Anticommutators of three-fermion operators for the Hubbard model on a graph of eight sites and ten bonds

The number of electrons is free. H is the hopping below for each spin, plus U(n↑ − ½)(n↓ − ½) on each site. Enclose the lowest eigenvalue E₀ for
  (a) the hopping (−2c₁†c₂ − 2c₂†c₃ − c₂†c₄ − c₂†c₅ − 4c₃†c₅ − 4c₄†c₆ − c₄†c₇ − c₅†c₇ − 2c₆†c₇ − 2c₇†c₈ + h.c.), with U = 8, 16, 16, 8, 8, 16, 16, 8 site by site
  (b) the hopping (−4c₁†c₂ − c₂†c₃ − c₂†c₄ − 2c₂†c₅ − 4c₃†c₅ − 4c₄†c₆ − 2c₄†c₇ − c₅†c₇ − c₆†c₇ − 4c₇†c₈ + h.c.), with U = 16, 16, 8, 8, 8, 8, 16, 16 site by site
  (c) the hopping (−3c₁†c₂ − c₂†c₃ − 3c₂†c₄ − 2c₂†c₅ − 3c₃†c₅ − 3c₄†c₆ − 2c₄†c₇ − 3c₅†c₇ − c₆†c₇ − 3c₇†c₈ + h.c.), with U = 8, 8, 8, 24, 24, 8, 8, 8 site by site
  (d) the hopping (−c₁†c₂ − c₂†c₃ − 2c₂†c₄ − 3c₂†c₅ − c₃†c₅ − c₄†c₆ − 3c₄†c₇ − 2c₅†c₇ − c₆†c₇ − c₇†c₈ + h.c.), with U = 8

Bounds are rounded outwards (lower ones down, upper ones up). Percentages come from the rounded numbers as printed.

(a) For the annihilator χ of one site and spin, let ζ = 2n − 1 for the opposite spin there. Let η be (U/8)ζχ plus each neighbour's annihilator times a share of that bond's hopping. Then η†η + ηη† is the number r², the sum of the squared coefficients. With A = rχ + η and B = rχ − η, A†A + BB† = 2r(r + K), where K is the site's shares of the bonds plus half its interaction. So K ≥ −r. Take
  at c₁, η = ζc₁ − (1/2)c₂, r² = 1 + 1/4 = 5/4
  at c₂, η = 2ζc₂ − (3/2)c₁ − c₃ − (1/2)c₄ − (1/2)c₅, r² = 4 + 9/4 + 1 + 1/4 + 1/4 = 31/4
  at c₃, η = 2ζc₃ − c₂ − (5/2)c₅, r² = 4 + 1 + 25/4 = 45/4
  at c₄, η = ζc₄ − (1/2)c₂ − (3/2)c₆ − (1/2)c₇, r² = 1 + 1/4 + 9/4 + 1/4 = 15/4
  at c₅, η = ζc₅ − (1/2)c₂ − (3/2)c₃ − (1/2)c₇, r² = 1 + 1/4 + 9/4 + 1/4 = 15/4
  at c₆, η = 2ζc₆ − (5/2)c₄ − c₇, r² = 4 + 25/4 + 1 = 45/4
  at c₇, η = 2ζc₇ − (1/2)c₄ − (1/2)c₅ − c₆ − (3/2)c₈, r² = 4 + 1/4 + 1/4 + 1 + 9/4 = 31/4
  at c₈, η = ζc₈ − (1/2)c₇, r² = 1 + 1/4 = 5/4
Each bond's two shares add up to its hopping, so H is the sum of the K over sites and spins, and E₀ ≥ −2(√5/2 + √31/2 + 3√5/2 + √15/2 + √15/2 + 3√5/2 + √31/2 + √5/2) = −8√5 − 2√15 − 2√31 ≥ −36.7701.

For an upper bound, use a product of dimers, between which hopping has mean 0. A dimer with hopping t and repulsions U and U′ has the ground-state energy −√(4t² + (U + U′)²/16), and a lone electron has −U/4. Take the dimers 1–2, 3–5, 4–6 and 7–8. Then E₀ ≤ −√(16 + 36) − √(64 + 36) − √(64 + 36) − √(16 + 36) = −20 − 4√13 ≤ −34.4222.

Hence −36.7701 ≤ E₀ ≤ −34.4222, a gap of 23% of the trial energy's depth below the level of separate atoms (at −24).

(b) Take
  at c₁, η = 2ζc₁ − 2c₂, r² = 4 + 4 = 8
  at c₂, η = 2ζc₂ − 2c₁ − (1/2)c₃ − (1/2)c₄ − c₅, r² = 4 + 4 + 1/4 + 1/4 + 1 = 19/2
  at c₃, η = ζc₃ − (1/2)c₂ − (3/2)c₅, r² = 1 + 1/4 + 9/4 = 7/2
  at c₄, η = ζc₄ − (1/2)c₂ − (5/2)c₆ − c₇, r² = 1 + 1/4 + 25/4 + 1 = 17/2
  at c₅, η = ζc₅ − c₂ − (5/2)c₃ − (1/2)c₇, r² = 1 + 1 + 25/4 + 1/4 = 17/2
  at c₆, η = ζc₆ − (3/2)c₄ − (1/2)c₇, r² = 1 + 9/4 + 1/4 = 7/2
  at c₇, η = 2ζc₇ − c₄ − (1/2)c₅ − (1/2)c₆ − 2c₈, r² = 4 + 1 + 1/4 + 1/4 + 4 = 19/2
  at c₈, η = 2ζc₈ − 2c₇, r² = 4 + 4 = 8
So E₀ ≥ −2(2√2 + √38/2 + √14/2 + √34/2 + √34/2 + √14/2 + √38/2 + 2√2) = −8√2 − 2√14 − 2√34 − 2√38 ≥ −42.7878.

Take the dimers 1–2, 3–5, 4–6 and 7–8. Then E₀ ≤ −√(64 + 64) − √(64 + 16) − √(64 + 16) − √(64 + 64) = −16√2 − 8√5 ≤ −40.5159.

Hence −42.7878 ≤ E₀ ≤ −40.5159, a gap of 14% of the trial energy's depth below the level of separate atoms (at −24).

(c) Take
  at c₁, η = ζc₁ − c₂, r² = 1 + 1 = 2
  at c₂, η = ζc₂ − 2c₁ − (1/2)c₃ − c₄ − (1/2)c₅, r² = 1 + 4 + 1/4 + 1 + 1/4 = 13/2
  at c₃, η = ζc₃ − (1/2)c₂ − (1/2)c₅, r² = 1 + 1/4 + 1/4 = 3/2
  at c₄, η = 3ζc₄ − 2c₂ − (5/2)c₆ − (3/2)c₇, r² = 9 + 4 + 25/4 + 9/4 = 43/2
  at c₅, η = 3ζc₅ − (3/2)c₂ − (5/2)c₃ − 2c₇, r² = 9 + 9/4 + 25/4 + 4 = 43/2
  at c₆, η = ζc₆ − (1/2)c₄ − (1/2)c₇, r² = 1 + 1/4 + 1/4 = 3/2
  at c₇, η = ζc₇ − (1/2)c₄ − c₅ − (1/2)c₆ − 2c₈, r² = 1 + 1/4 + 1 + 1/4 + 4 = 13/2
  at c₈, η = ζc₈ − c₇, r² = 1 + 1 = 2
So E₀ ≥ −2(√2 + √26/2 + √6/2 + √86/2 + √86/2 + √6/2 + √26/2 + √2) = −4√2 − 2√6 − 2√26 − 2√86 ≥ −39.3012.

Take the dimers 1–2, 3–5, 4–6 and 7–8. Then E₀ ≤ −√(36 + 16) − √(36 + 64) − √(36 + 64) − √(36 + 16) = −20 − 4√13 ≤ −34.4222.

Hence −39.3012 ≤ E₀ ≤ −34.4222, a gap of 47% of the trial energy's depth below the level of separate atoms (at −24).

(d) Take
  at c₁, η = ζc₁ − (1/2)c₂, r² = 1 + 1/4 = 5/4
  at c₂, η = ζc₂ − (1/2)c₁ − (1/2)c₃ − c₄ − (3/2)c₅, r² = 1 + 1/4 + 1/4 + 1 + 9/4 = 19/4
  at c₃, η = ζc₃ − (1/2)c₂ − (1/2)c₅, r² = 1 + 1/4 + 1/4 = 3/2
  at c₄, η = ζc₄ − c₂ − (1/2)c₆ − (3/2)c₇, r² = 1 + 1 + 1/4 + 9/4 = 9/2
  at c₅, η = ζc₅ − (3/2)c₂ − (1/2)c₃ − c₇, r² = 1 + 9/4 + 1/4 + 1 = 9/2
  at c₆, η = ζc₆ − (1/2)c₄ − (1/2)c₇, r² = 1 + 1/4 + 1/4 = 3/2
  at c₇, η = ζc₇ − (3/2)c₄ − c₅ − (1/2)c₆ − (1/2)c₈, r² = 1 + 9/4 + 1 + 1/4 + 1/4 = 19/4
  at c₈, η = ζc₈ − (1/2)c₇, r² = 1 + 1/4 = 5/4
So E₀ ≥ −2(√5/2 + √19/2 + √6/2 + 3√2/2 + 3√2/2 + √6/2 + √19/2 + √5/2) = −6√2 − 2√5 − 2√6 − 2√19 ≥ −26.5742.

Take the dimers 2–5 and 4–7, and one electron on each remaining site. Then E₀ ≤ −√(36 + 16) − √(36 + 16) − 2 − 2 − 2 − 2 = −8 − 4√13 ≤ −22.4222.

Hence −26.5742 ≤ E₀ ≤ −22.4222, a gap of 65% of the trial energy's depth below the level of separate atoms (at −16).